Is there a gap in a qutrit chain with the move 02 ↔ 11?

Each site of an infinite chain has the states |0⟩, |1⟩, |2⟩, and H = Σhᵢ, where hᵢ acts on 2 consecutive sites as P₁ + (1/2)P₂, with orthogonal projectors on
P₁: 2|02⟩ − |11⟩
P₂: the span of |12⟩, |22⟩
Bound Δ, the infimum of the positive spectrum over all finite defects and domain walls between zero-energy states.

All bounds are rounded outwards (lower ones down, upper ones up).

The moves conserve the count N(1) + 2N(2). Up to period 3, the repeating patterns on which no term acts are 0, 01 and 001.

Upper bounds. H maps a finite defect in such patterns only to other shapes and positions of it, and any positive level among these is at least Δ. A search of thousands of defects for low levels gave these examples:
- …000 2222 000… and …000 11222 000… form a closed class, which stays in place. On it 10H = [[23,−4], [−4,17]]. Here the lowest level is 3/2.
- …000 2 000… and …000 11 000… form a closed class, which stays in place. On it 5H = [[4,−2], [−2,1]]. Here there is 1 zero mode, and the next level is 1.
- …000 12 000… cannot move. On it H = 1/2.

On 3 sites, h₁+h₂ splits the strings on which it acts into connected classes:
002 011 (and 2 more with this spectrum): [[4,−2], [−2,1]]/5, eigenvalues 0, 1
012 (and 5 more with this spectrum): 1/2
021 102 111: [[4,0,−2], [0,4,−2], [−2,−2,2]]/5, eigenvalues 0, 4/5, 6/5
022 112: [[13,−4], [−4,7]]/10, eigenvalues 1/2, 3/2
122 (and 1 more with this spectrum): 1

Lower bounds. Let εₘ be the least nonzero level of m consecutive terms with open ends. Terms more than 1 apart commute, so their products are ≥ 0, and ‖h‖ ≤ 1. Squaring the block and adding its translates, as Knabe did, then gives Δ ≥ (mεₘ − 1)/(m − 1). Gosset and Mozgunov's weights j(m + 1 − j) on the terms give (ε₇ − 1/12) at m = 7. A semidefinite program also finds a γ for which H² − γH splits into positive m-term pieces and positive distant products, so Δ ≥ γ.
m | largest matrix | εₘ ≥ | in the class of | Knabe | Gosset–Mozgunov | unknowns in the program | γ | seconds
2 | 3 | 1/2 | 012 | none | none | 3 | 0.499999 | 0.02
3 | 5 | 1/2 | 0012 | 1/4 | 5/18 | – | not run | 0.01
4 | 8 | 1/2 | 00012 | 1/3 | 5/14 | – | not run | 0.03
5 | 13 | 0.499999 | 000012 | 0.374 | 0.390 | – | not run | 0.07
6 | 21 | 0.499999 | 0000012 | 0.399 | 0.407 | – | not run | 0.2
7 | 34 | 0.499999 | 00000012 | 0.416 | 0.416 | – | not run | 0.5

A short certificate, checked exactly, is M = {h₁,h₂} + ΣᵢΣ_P aᵢ(P) g(P) Pᵢ ≥ 0, where h = Σg(P) P:
projector | g | a₁, a₂ | g − Σa
P₁ | 1 | 1/3, 1/6 | 1/2
P₂ | 1/2 | 0, 0 | 1/2
The anticommutators have total weight 1 at distance 1, as in H², and farther terms commute and have products ≥ 0. So the translates of M add up to at most H² − (1/2)H, and Δ ≥ 1/2. On each class of connected states on which a term acts, M is
002 011 (and 1 more with this spectrum): [[4,−2], [−2,1]]/30, eigenvalues 0, 1/6
012 (and 5 more with this spectrum): 0
020 110: [[4,−2], [−2,1]]/15, eigenvalues 0, 1/3
021 102 111: [[40,24,−32], [24,20,−22], [−32,−22,27]]/150, characteristic polynomial x(3750x² − 2175x + 56), eigenvalues 0, 0.0270, 0.553
022 112: [[16,−8], [−8,4]]/15, eigenvalues 0, 4/3
122 (and 1 more with this spectrum): 1/2

The certificate meets the last defect's level, so Δ = 1/2 exactly.